Lower bounds from smaller clusters, for charges (+3, −4, +3, −2) of masses (10, 5, 1.5, 1)

Four point charges move in continuous three-dimensional space, with H = Σ pᵢ²/2mᵢ + Σᵢ<ⱼ qᵢqⱼ/rᵢⱼ and ħ = 1. Particles 1 to 4 have charges +3, −4, +3, −2 and masses 10, 5, 1.5, 1. E is the bottom of the spectrum, at zero total momentum. Labels such as 12 name groups of particles. Bound E by splitting H.

Bounds are rounded outwards (lower ones down, upper ones up). Gaps, and percentages of them, come from the printed numbers.

If H is split into pieces, E is at least the sum of their ground energies. An attraction −g/r with kinetic energy νk²/2, where the momentum k is conjugate to the separation, has the ground energy −g²/(2ν). An isolated pair has ν = 1/mᵢ + 1/mⱼ:
attracting pairs | g | ν | energy alone
12 | 12 | 0.3 | −240
14 | 6 | 1.1 | −16.36
23 | 12 | 13/15 | −83.08
34 | 6 | 5/3 | −10.8

Drop the repulsions (13, 24) and divide each particle's kinetic energy equally among its attractions. Rounded down, the pairs get ν₁₂ = 0.15; ν₁₄ = 0.55; ν₂₃ = 13/30; ν₃₄ = 5/6, so E ≥ −½[144/0.15 + 36/0.55 + 144/(13/30) + 36/(5/6)] ≥ −700.49. Better, particle 1 gives all to 12; 2 gives all to 12; 3 gives all to 23; 4 gives 0.5 to 14 and 0.5 to 34. Then ν₁₂ = 0.3; ν₁₄ = ν₃₄ = 0.5; ν₂₃ = 2/3, and E ≥ −½[144/0.3 + 2 × 36/0.5 + 144/(2/3)] = −420.00.

At zero total momentum p₁ can be eliminated, and any combination Σcₙpₙ with cⱼ − cᵢ = 1 (and c₁ = 0) is conjugate to the separation of i and j. A semidefinite program picks
k₁₂ = p₂ + 0.509p₃ + 0.345p₄, ν₁₂ = 0.295
k₁₄ = 0.019p₂ + 0.08p₃ + p₄, ν₁₄ = 0.632
k₂₃ = −0.075p₂ + 0.925p₃ + 0.172p₄, ν₂₃ = 0.757
k₃₄ = −0.007p₂ − 0.232p₃ + 0.768p₄, ν₃₄ = 0.692
To three decimals, Σνk² is 0.3p₂² + 0.765p₃² + 1.098p₄² + 0.199p₂·p₃ + 0.201p₂·p₄ + 0.199p₃·p₄, and twice the kinetic energy is 0.3p₂² + 0.767p₃² + 1.1p₄² + 0.2p₂·p₃ + 0.2p₂·p₄ + 0.2p₃·p₄. Unrounded, the latter minus the former is positive semidefinite. So E ≥ −½[144/0.295 + 36/0.632 + 144/0.757 + 36/0.692] ≥ −393.68.

A triple can also keep part of a repulsion. Each takes a positive part of the kinetic form, which fixes its three ν (rounded here, with their shares of the isolated values; the rest of each is spent in triples that lack that pair). Its energy is at least inf (hφ)/φ for its Hamiltonian h and any φ > 0 (Barta). Here log φ is a polynomial of 255 terms in compactified distances, and Bernstein expansions verify the infimum. With optimized shares:
124: potential −3.84/r₁₂ − 6/r₁₄ + 5.92/r₂₄, with ν₁₂ = 0.09605 (32%), ν₁₄ = 0.23449 (21%), ν₂₄ = 0.11121 (9.3%). Its pair 12 alone would have −76.76, and the triple is above −77.410.
123: potential −8.16/r₁₂ − 10.32/r₂₃ + 9/r₁₃, with ν₁₂ = 0.2039 (68%), ν₂₃ = 0.5289 (61%), ν₁₃ = 0.3760 (49%). Its pair 12 alone would have −163.3, and the triple is above −166.550.
234: potential −1.68/r₂₃ − 6/r₃₄ + 2.08/r₂₄, with ν₂₃ = 0.3250 (38%), ν₃₄ = 1.5492 (93%), ν₂₄ = 0.7026 (59%). Its pair 34 alone would have −11.62, and the triple is above −11.672.
No attraction goes to 134. So E ≥ −77.410 − 166.550 − 11.672 ≥ −255.64.

From above, 200 correlated Gaussians give E ≤ −253.48, in ball arithmetic. Relative to that energy:
pieces | E ≥ | gap | seconds
pairs, equal shares | −700.49 | 176% | –
pairs, tuned shares | −420.00 | 66% | –
pairs, mixed momenta | −393.68 | 55% | 0.05
triples | −255.64 | 0.85% | 63
Thus −255.64 ≤ E ≤ −253.48, from the row for triples. Triples close 98% of the gap that pairs leave.

The rest is uncertified. The triples' own trial energies add up to −254.43, so up to about 56% of their gap comes from bounding them, and the rest from the splitting. With the repulsions dropped, the best triples would give about −389. In the Gaussian state the repulsion is 36.2 (13) and 18.6 (24), or 39% of the pairs' gap of 140.20. Each triple's mean in that state exceeds its bound. The last column is the loss, relative to |E|, of the best splitting without that triple and its copies.
triple | mean | excess, over all copies | loss without it
124 | −76.306 | 1.104 | 6.6%
123 | −165.794 | 0.756 | 32%
234 | −11.389 | 0.283 | 2.4%

The relaxations' optimal ⟨1/r⟩, beside the Gaussian state's:
pairs | coupling | pairs' optimum | triples' optimum | Gaussians
12 | −12 | 40.7 | 40 | 39.9
13 | +9 | dropped | 4.4 | 4.02
14 | −6 | 9.49 | 2.5 | 2.33
23 | −12 | 15.9 | 4.7 | 4.15
24 | +8 | dropped | 2.4 | 2.32
34 | −6 | 8.67 | 3.4 | 3.24